Confining the equilibrium size of ¹Σg⁺ in two electrons on five charges 2/3 (line)

Two electrons move in the continuum around fixed point charges: X(1), X(2), X(3), X(4) and X(5) lie on a line in that order, with spacing R. In atomic units Ĥ = h₁ + h₂ + 1/r₁₂ + C/R, with h = −∇²/2 − (2/3)/r_X(1) − (2/3)/r_X(2) − (2/3)/r_X(3) − (2/3)/r_X(4) − (2/3)/r_X(5). Here C/R is the centres' exact repulsion, so C is 4·(4/9)/1 + 3·(4/9)/2 + 2·(4/9)/3 + (4/9)/4 ≈ 2.852. The point group is D∞h, of whose rotations about the z axis only multiples of 45° are used to sort the states. E(R) is the lowest level in ¹Σg⁺ (totally symmetric). Where is its minimum, with the shape held fixed?

Bounds are rounded outwards (lower ones down, upper ones up), C is rounded down in the bound for small R, and each chord's constant term comes from its rounded slope. Gaps and percentages come from the printed numbers, and the gaps are rounded up.

At each size, h is replaced by certified lower bounds on its levels, and 1/r₁₂ by the smaller (Q r₁₂ Q)⁻¹ on a set Q of orbital pairs. That is Bazley's lower bound on E, and it also gives a ρ below the next level. A normalized ψ of K correlated Gaussians gives the upper bound λ, with residual r = (Ĥ − λ)ψ. For a shift c that makes Ĥ + c positive, (Ĥ − E)(Ĥ − ρ)/(Ĥ + c) ≥ 0. This weighted form of Temple's inequality puts E within the gap μ(ρ + c)/(ρ − λ) of λ, for a certified μ ≥ ⟨r|(Ĥ + c)⁻¹|r⟩, rounded up far enough to cover the rounding of λ. An uncertified scan with a small basis locates the well and guides the choice of sizes. At R = 2.3, where ρ = −0.413 and c = 1.931:

K | λ | weighted gap
8 | −0.621 | 0.0197·1.518/0.208 ≤ 0.144
16 | −0.6290 | 0.00547·1.518/0.2160 ≤ 0.0385
32 | −0.63084 | 0.00131·1.518/0.21784 ≤ 0.00913
64 | −0.63130 | 0.000164·1.518/0.21830 ≤ 0.00115
128 | −0.631360 | 1.58×10⁻⁵·1.518/0.218360 ≤ 0.000110
256 | −0.6313654 | 1.49×10⁻⁶·1.518/0.2183654 ≤ 0.0000104

The well's lowest upper bound is U = −0.6313654, at R = 2.3. Other sizes, each with its own c, can do with fewer Gaussians where they lie well above that:

R | Bazley | ρ | K | λ | weighted gap | best lower bound L | seconds
0.9 | −0.2592 | 0.616 | 8 | −0.2269 | 0.0180·3.348/0.8429 ≤ 0.0715 | −0.2592 | 9.7
1.7 | −0.6143 | −0.267 | 64 | −0.606188 | 0.000142·1.786/0.339188 ≤ 0.000748 | −0.606936 | 15
2.1 | −0.6380 | −0.386 | 128 | −0.6295487 | 1.43×10⁻⁵·1.586/0.2435487 ≤ 0.0000932 | −0.6296419 | 33
2.23 | −0.6353 | −0.403 | 256 | −0.63120831 | 1.37×10⁻⁶·1.549/0.22820831 ≤ 0.00000930 | −0.63121761 | 93
2.267 | −0.6360 | −0.409 | 256 | −0.63134767 | 1.29×10⁻⁶·1.544/0.22234767 ≤ 0.00000896 | −0.63135663 | 88
2.3 | −0.6362 | −0.413 | 256 | −0.6313654 | 1.49×10⁻⁶·1.518/0.2183654 ≤ 0.0000104 | −0.6313758 | 90
2.313 | −0.6358 | −0.415 | 256 | −0.6313466 | 1.46×10⁻⁶·1.523/0.2163466 ≤ 0.0000103 | −0.6313569 | 88
2.355 | −0.6347 | −0.419 | 256 | −0.63119234 | 1.36×10⁻⁶·1.521/0.21219234 ≤ 0.00000975 | −0.63120209 | 93
2.5 | −0.6333 | −0.436 | 128 | −0.629704 | 1.72×10⁻⁵·1.494/0.193704 ≤ 0.000133 | −0.629837 | 27
3 | −0.6196 | −0.463 | 128 | −0.617585 | 1.77×10⁻⁵·1.437/0.154585 ≤ 0.000165 | −0.617750 | 29
5 | −0.5550 | −0.474 | 8 | −0.544 | 0.0119·1.486/0.070 ≤ 0.253 | −0.5550 | 9.2
11 | −0.4838 | −0.456 | 8 | −0.48310 | 0.000572·1.755/0.02710 ≤ 0.03705 | −0.4838 | 18
23 | −0.4632 | −0.450 | 8 | −0.46284 | 0.000306·1.897/0.01284 ≤ 0.04521 | −0.4632 | 21

Scaling lengths by R turns R²Ĥ into a kinetic energy plus R times a fixed potential, so R²E is concave and lies above its chords. Between sizes a and b, R²(E − U) is therefore at least its own chord less |U|(R − a)(b − R). Give each size with L > U the reach w = R√((L − U)/|U|), rounded down. By Cauchy–Schwarz, E stays above U between two sizes whose reaches add up to more than the step between them:

R | L − U | w | w + next w, against the step
0.9 | 0.3721654 | 0.69 | 1.024 > 0.8
1.7 | 0.0244294 | 0.334 | 0.443 > 0.4
2.1 | 0.0017235 | 0.109 | 0.1431 > 0.13
2.23 | 0.00014779 | 0.0341 | 0.04254 > 0.037
2.267 | 0.00000877 | 0.00844 | —
2.3 | −0.0000104 | no reach | —
2.313 | 0.0000085 | 0.00848 | 0.04628 > 0.042
2.355 | 0.00016331 | 0.0378 | 0.1608 > 0.145
2.5 | 0.0015284 | 0.123 | 0.563 > 0.5
3 | 0.0136154 | 0.44 | 2.17 > 2
5 | 0.0763654 | 1.73 | 7.04 > 6
11 | 0.1475654 | 5.31 | 17.11 > 12
23 | 0.1681654 | 11.8 | —

For small R, uniting the centres and dropping the electrons' repulsion (1s², charge 10/3) gives E ≥ −100/9 + 2.8518/R, which is at least 3.14 up to R = 0.2. Its reach there is 0.488, and 1.178 > 0.7 joins it to R = 0.9. For large R, the lowest level of h is above −0.3093 at R = 23 and never falls on stretching (Lieb and Simon), so from there on E ≥ −0.6186 > U. Over all R, then, E is lowest between R = 2.267 and 2.313 (±1.0%). The chords there, rounded down to R²E ≥ 3.2989232 − 2.8864788R and 3.3409667 − 2.9047586R, keep E above −0.631400 and −0.631376, so that minimum is in [−0.631400, −0.6313654]. The minimum is between 0.1869209 and 0.186956 below separated centres with one 1s electron on a charge 2/3 and one 1s electron on another charge 2/3 (−2/9 − 2/9 = −4/9), a depth known to ±0.0094%. Other ways of breaking up, or of changing shape, may lie lower. Bazley's bounds alone first exceed U at R = 1.7 and 3, going outwards.